Closed-form bounds for a 16-site piece of the square lattice in the Hubbard model

The sites, with one orbital each, lie on a square grid:

     1   2   3
 4   5       6   7
 8   9  10  11  12
    13  14
    15  16

The 20 nearest-neighbour bonds are 1–2–3, 4–5, 6–7, 8–9–10–11–12, 13–14, 15–16, 1–5, 3–6, 4–8, 5–9, 6–11, 7–12, 9–13, 10–14, 13–15 and 14–16. The Hamiltonian is H = −t Σ hᵢⱼ + U Σ nᵢ↑nᵢ↓, where hᵢⱼ = Σσ (c†ᵢσ cⱼσ + h.c.) hops along a bond. Here t = 1 and U = 1, so energies are in units of t.

We bracket E₀, the lowest energy of this finite lattice model with 16 electrons, from the bond graph and its spectrum. Working figures are rounded, while bounds come from interval arithmetic.

Bounds are rounded outwards (lower ones down, upper ones up), and working figures to the nearest. Gaps and percentages come from the printed bounds.

The graph is bipartite, with the eight sites 1, 3, 4, 7, 9, 11, 14 and 15 on one sublattice and eight on the other, so by Lieb's theorem the ground state has spin 0. Its adjacency matrix A has two zero eigenvalues, and the others are ±x, where y = x² solves y⁷ − 20y⁶ + 149y⁵ − 520y⁴ + 875y³ − 670y² + 211y − 20 = 0. So x = 2.7512, 2.2081, 1.9752, 1.4770, 0.9205, 0.6802 and 0.4030. Dropping the repulsion gives E₀ ≥ −2Σx ≥ −20.831.

Langer and Mattis's bound splits H − 4 by spin, into two copies of Tσ + 0.25Σsᵢ(nᵢσ − ½), where Tσ is one spin's hopping and sᵢ = 2nᵢ,−σ − 1 = ±1 is conserved. With s the diagonal matrix of those signs, each is at least −½tr√(A² + 0.0625 − 0.25(As + sA)). Changing sign on one sublattice reverses only the last term, so by concavity it can be dropped:
E₀ ≥ 4 − tr√(A² + 0.0625) ≈ 4 − 2(2.7625 + 2.2222 + 1.9910 + 1.4980 + 0.9538 + 0.7247 + 0.4742) − 2×0.25 = −17.7528, and the certified bound is E₀ ≥ −17.753.

Counting closed walks avoids the eigenvalues. From tr A² = 40, Jensen's inequality gives E₀ ≥ 4 − 16√(5/2 + 0.0625) ≥ −21.613. The graph has 20 bonds, 33 two-bond paths, 56 three-bond paths, 10 three-armed stars, four 4-cycles, 12 tailed 4-cycles and one 6-cycle, so tr A⁴ = 2×20 + 4×33 + 8×4 = 204 and tr A⁶ = 2×20 + 12×33 + 6×56 + 12×10 + 48×4 + 12×12 + 12×1 = 1240. The Gauss rule with these moments of y = x² has nodes at the roots of 104y² − 730y + 499, 0.7675 and 6.2518, with weights 10.9455 and 5.0545. It can only overestimate √(y + 0.0625), whose fourth derivative is negative, so E₀ ≥ −18.673, which recovers 76% of the 3.860 that Jensen lost.

For upper bounds, let the two spins fill the negative levels of −A with opposite staggered potentials ±Δ. At Δ = 0.1, with ω = √(x² + Δ²), each eigenvalue ±x contributes −x²/ω to the hopping energy and Δ/ω to the total staggered moment.

x | eigenvalues | ω | x²/ω | Δ/ω
2.7512 | 2 | 2.7530 | 2.7494 | 0.0363
2.2081 | 2 | 2.2104 | 2.2058 | 0.0452
1.9752 | 2 | 1.9777 | 1.9727 | 0.0506
1.4770 | 2 | 1.4804 | 1.4736 | 0.0675
0.9205 | 2 | 0.9259 | 0.9151 | 0.1080
0.6802 | 2 | 0.6875 | 0.6730 | 0.1455
0.4030 | 2 | 0.4152 | 0.3912 | 0.2408
0.0000 | 2 | 0.1000 | 0.0000 | 1.0000

The hopping energy is −20.7616, and the moment per site is m = 0.21174. Each site's double occupancy is (1 − mᵢ²)/4, and uneven moments only lower the total, so this spin-density wave's repulsion is at most 4(1 − m²) ≈ 3.8207, and E₀ ≤ −16.940. A self-consistent unrestricted determinant reaches −16.977, with |n↑ − n↓| = 0.35 (7), 0.31 (11, 12, 14, 15), 0.27 (8), 0.26 (6), 0.25 (5), 0.24 (2), 0.09 (3, 4, 10, 13, 16), 0.08 (1) and 0.05 (9) on the sites in brackets.

A product of singlets puts the two-electron ground state on 1–5, 2–3, 4–8, 6–11, 7–12, 9–10, 13–15 and 14–16 (0.5 − √4.25 = −1.5616 each). The other 12 bonds average to zero, so E₀ ≤ −12.492.

With the unrestricted determinant, −17.753 ≤ E₀ ≤ −16.977, a gap of 4.6% of that state's binding energy from separate sites. The ground state is also a trial state at any other U′, with energy E₀ + (U′ − 1)D, where D = Σ⟨nᵢ↑nᵢ↓⟩. Langer and Mattis's bound is −20.831 at U′ = 0 and −13.509 at U′ = 3, so (−13.509 + 16.977)/2 ≤ D ≤ (−16.977 + 20.831)/1. The mean double occupancy D/16 therefore lies between 0.108 and 0.241.